Bottom of the lowest band, from local energies, in an orthorhombic lattice with space group Pmm2

A particle in the infinite continuum has H = −∇² + V, where

V = 0.3 C₁ − 0.3 C₂ − 0.4 C₃ + 0.4 C₄
C₁ = cos y
C₂ = cos z
C₃ = cos x cos y
C₄ = cos y sin z

The coordinates are the phases bᵢ·r of the cell's reciprocal basis, so ∇² = ∂x² + 0.75∂y² + 1.25∂z², with energies in units of ħ²b₁²/2m. Reciprocal vectors G = (h, j, l) have integer entries, and |G|² = h² + 0.75j² + 1.25l². Bound the least energy E₀, which is measured from V's mean.

Bounds and percentage ranges are rounded outwards (lower limits down, upper ones up). Percentages come from the printed numbers.

Term by term V ≥ −(0.3×1 + 0.3×1 + 0.4×1 + 0.4×1) = −1.4, and subdividing the cell proves V ≥ v = −1.21. To improve on E₀ ≥ −1.21, write H = (∇ + ∇S)†·(∇ + ∇S) + ε, with S real and periodic. Here ε = V + ∇²S − |∇S|² is the local energy of exp(−S). The first term is nonnegative and annihilates exp(−S), so min ε ≤ E₀ ≤ max ε (Barta).

Build S from C₁, C₂, C₃ and C₄. Each symmetrized wave C below has −∇²C = tC, so its coefficient in ∇Cᵢ·∇Cⱼ is that in CᵢCⱼ times (tᵢ + tⱼ − t)/2.

wave | t | size at most
C₁ | 0.75 | 1
C₂ | 1.25 | 1
C₃ | 1.75 | 1
C₄ | 2 | 1
C₅ = cos x | 1 | 1
C₆ = sin z | 1.25 | 1
C₇ = cos y cos z | 2 | 1
C₈ = cos x sin z | 2.25 | 1
C₉ = cos x cos y cos z | 3 | 1
C₁₀ = cos 2y | 3 | 1
C₁₁ = cos 2x | 4 | 1
C₁₂ = cos x cos 2y | 4 | 1
C₁₃ = cos 2y sin z | 4.25 | 1
C₁₄ = cos 2z | 5 | 1
C₁₅ = cos x cos 2y sin z | 5.25 | 1
C₁₆ = cos y sin 2z | 5.75 | 1
C₁₇ = cos 2x cos 2y | 7 | 1
C₁₈ = cos 2y cos 2z | 8 | 1

C₁² = 1/2 + (1/2) C₁₀, so |∇C₁|² = 3/8 − (3/8) C₁₀
C₁C₂ = C₇, so ∇C₁·∇C₂ = 0
C₁C₃ = (1/2) C₅ + (1/2) C₁₂, so ∇C₁·∇C₃ = (3/8) C₅ − (3/8) C₁₂
C₁C₄ = (1/2) C₆ + (1/2) C₁₃, so ∇C₁·∇C₄ = (3/8) C₆ − (3/8) C₁₃
C₂² = 1/2 + (1/2) C₁₄, so |∇C₂|² = 5/8 − (5/8) C₁₄
C₂C₃ = C₉, so ∇C₂·∇C₃ = 0
C₂C₄ = (1/2) C₁₆, so ∇C₂·∇C₄ = −(5/8) C₁₆
C₃² = 1/4 + (1/4) C₁₀ + (1/4) C₁₁ + (1/4) C₁₇, so |∇C₃|² = 7/16 + (1/16) C₁₀ − (1/16) C₁₁ − (7/16) C₁₇
C₃C₄ = (1/2) C₈ + (1/2) C₁₅, so ∇C₃·∇C₄ = (3/8) C₈ − (3/8) C₁₅
C₄² = 1/4 + (1/4) C₁₀ − (1/4) C₁₄ − (1/4) C₁₈, so |∇C₄|² = 1/2 + (1/8) C₁₀ + (1/8) C₁₄ + (1/2) C₁₈

For S = s₁C₁ + s₂C₂ + s₃C₃ + s₄C₄, ε has mean −0.375 s₁² − 0.625 s₂² − 0.4375 s₃² − 0.5 s₄², and its terms include C₁ times 0.3 − 0.75 s₁, C₂ times −0.3 − 1.25 s₂, C₃ times −0.4 − 1.75 s₃ and C₄ times 0.4 − 2 s₄.

The coefficients 0.4, −0.24, −8/35 and 0.2 would make ∇²S cancel V. Tuned for a term-by-term estimate, S = 0.15 C₁ − 0.24 C₂ − 0.23 C₃ + 0.2 C₄ gives
ε = −0.08758125 + 0.1875 C₁ + 0.0025 C₃ + 0.025875 C₅ − 0.0225 C₆ + 0.0345 C₈ + 0.00013125 C₁₀ + 0.00330625 C₁₁ − 0.025875 C₁₂ + 0.0225 C₁₃ + 0.031 C₁₄ − 0.0345 C₁₅ − 0.06 C₁₆ + 0.02314375 C₁₇ − 0.02 C₁₈.
The waves add up to at most 0.4934 in size, so E₀ ≥ −0.581.

Tuned for the true minimum, S = 0.16 C₁ − 0.19 C₂ − 0.23 C₃ + 0.17 C₄ gives
ε = −0.06975625 + 0.18 C₁ − 0.0625 C₂ + 0.0025 C₃ + 0.06 C₄ + 0.0276 C₅ − 0.0204 C₆ + 0.029325 C₈ + 0.00268125 C₁₀ + 0.00330625 C₁₁ − 0.0276 C₁₂ + 0.0204 C₁₃ + 0.01895 C₁₄ − 0.029325 C₁₅ − 0.040375 C₁₆ + 0.02314375 C₁₇ − 0.01445 C₁₈.
At (π/2, π, π/2), ε ≈ −0.338, and subdivision proves −0.342 ≤ ε ≤ 0.27 everywhere.

Since min ε is concave in S, it can be maximized numerically, and then proved by subdivision. The listed waves join S in order of their terms' sizes in the last ε above. The shortfall is measured from the upper end of −0.1414 ≤ E₀ ≤ −0.1413, which Ritz's method and a Schur complement give in 662 fully symmetric functions (the ground state is positive, so it has that symmetry).

waves in S | rounded coefficients of C₁, C₂, C₃, C₄ | E₀ ≥ | relative shortfall | time
C₁, C₂, C₃ and C₄ | 0.16, −0.19, −0.23, 0.17 | −0.341 | 141% | 71 ms
+ C₈, C₁₆ | 0.28, −0.20, −0.19, 0.17 | −0.286 | 102% | 77 ms
+ C₅, C₁₂, C₁₅ | 0.24, −0.21, −0.20, 0.20 | −0.251 | 78% | 0.1 s
+ C₆, C₁₃, C₁₄, C₁₇, C₁₈ | 0.34, −0.22, −0.21, 0.18 | −0.189 | 34% | 0.4 s
+ C₇, C₉, C₁₀, C₁₁ | 0.35, −0.22, −0.21, 0.19 | −0.175 | 24% | 0.5 s
+ 18 more from the previous row's ε | 0.39, −0.22, −0.22, 0.19 | −0.157 | 11% | 3.4 s

Add one wave to C₁, C₂, C₃ and C₄ and optimize again, for six of the 14 others. C₅ with a rounded coefficient of 0.12 gives E₀ ≥ −0.277 (removing 32% of the shortfall), C₈ with 0.045 gives −0.295 (23%), C₁₂ with −0.030 gives −0.287 (27%), C₁₅ with −0.022 gives −0.292 (25%), C₁₆ with −0.0086 gives −0.333 (4.0%) and C₁₇ with 0.0073 gives −0.316 (13%).

Second-order perturbation theory gives −0.3²×(1/2)/0.75 − 0.3²×(1/2)/1.25 − 0.4²×(1/4)/1.75 − 0.4²×(1/4)/2 ≈ −0.13886, which is provably too high, by 1.7% to 1.8% of |E₀|.